Lower bounds from spin-reflection positivity for a pentagonal pyramid in the attractive Hubbard model

The six sites have one orbital each, and the 10 bonds are 1–2–3–4–5–6, 1–5, 1–6, 2–6, 3–6 and 4–6. The Hamiltonian is H = −t Σ hᵢⱼ + U Σ nᵢ↑nᵢ↓, where hᵢⱼ = Σσ (c†ᵢσ cⱼσ + h.c.) hops along a bond. Here t = 1 and U = −4, so energies are in units of t.

E(N) is the lowest energy of this finite lattice model with N electrons. We certify E(6) and its even neighbours.

Bounds are rounded outwards (lower ones down, upper ones up), unless marked ≈. Differences and percentages come from the printed numbers, and errors marked < are rounded up.

Every multiplet of 6 electrons has a state with three of each spin. Its amplitudes form a 20×20 matrix W, indexed by the up and down occupations a and b. H acts as L(W) = TW + WT + D∘W, where T is the one-body operator for three spinless fermions, ∘ multiplies entries and D(a, b) = −4a·b. So D is minus a Gram matrix.

Replacing a Hermitian W by |W| can't raise that term and changes no other, so some lowest state has W₀ ⪰ 0 (Lieb). If W ≻ 0 and L(W) ⪰ eW, then E(6) tr(W₀W) = tr(W₀L(W)) ≥ e tr(W₀W). This matrix form of Barta's bound needs only 20×20 factorizations for 400 amplitudes. The one-electron levels are −3.449, −0.618 (twice), 1.449 and 1.618 (twice). W = 1 has L(W) = 2T − 12, so the lowest three give e ≈ 2×(−4.685) − 12 = −21.370. The best determinant found gives −15.80497 and a converged Lanczos vector −16.92663. Errors below are measured from the latter, as shares of the correlation energy between the two, 1.12166.

The matrix exp(−βT) is a number-projected BCS state, and multiplying its entries by exp(−gD), a Gutzwiller factor, keeps it positive. With tr W² = 1 and δ = 10⁻⁷ added to the diagonal, the largest e and the Rayleigh quotient bracket E(6) (a dash is below −100):

β | g = 0 | g = 0.05 | g = 0.1 | g = 0.2 | g = 0.3
0.3 | [−18.0, −16.08] | [−18.4, −15.7] | [−18.7, −15.3] | [−19.4, −14.5] | [−19.9, −13.8]
0.5 | [−34, −16.51] | [−17.52, −16.50] | [−17.79, −16.29] | [−18.6, −15.5] | [−19.3, −14.6]
0.7 | [−85, −16.47] | [−23.0, −16.72] | [−17.30, −16.70] | [−18.1, −16.10] | [−18.8, −15.1]
1.5 | [–, −15.8] | [−40, −16.40] | [−22.7, −16.74] | [−19.1, −16.71] | [−18.2, −16.00]
3 | [–, −15.5] | [−56, −16.20] | [−36, −16.59] | [−24.2, −16.71] | [−21.1, −16.11]
10 | [–, −15.5] | [−72, −16.19] | [−40, −16.59] | [−25.8, −16.71] | [−21.7, −16.11]

The best lower bound here, at β = 0.7 and g = 0.1, errs by 33%, and the best upper bound, at β = 1.5 and g = 0.1, by 17%. The latter state's own lower bound is worse than that of W = 1. Lanczos vectors grown from W = 1 needn't be positive, so δ is tuned for their lower bounds.

steps | least eigenvalue of W | δ | E(6) ≥ | error | E(6) ≤ | error
4 | 3×10⁻⁴ | 0.1 | −17.65 | 64% | −16.567 | 32%
8 | 0.009 | 0.03 | −17.08 | 14% | −16.9252 | 0.13%
12 | 0.009 | 10⁻⁴ | −16.937 | 0.92% | −16.92663 | <0.0009%

After 24 Lanczos steps, W's eigenvalues begin 0.875, 0.239, 0.239, 0.207 and 0.207. With δ = 10⁻⁷ it proves −16.92664 ≤ E(6) ≤ −16.92663, in <0.01 s. Other sectors go the same way.

N | size of W | free electrons | E(N) ≥ | E(N) ≤ | E(N) − E(N − 2)
2 | 6 | −6.898 | −8.0611 | −8.0610 | –
4 | 15 | −8.134 | −12.6861 | −12.6860 | [−4.6251, −4.6249]
6 | 20 | −9.370 | −16.9267 | −16.9266 | [−4.2407, −4.2405]
8 | 15 | −6.472 | −19.4573 | −19.4572 | [−2.5307, −2.5305]
10 | 6 | −3.236 | −21.8022 | −21.8021 | [−2.3450, −2.3448]

So at N = 6 the next pair costs 1.7098 to 1.7102 more than the last, against 4.134 for free electrons.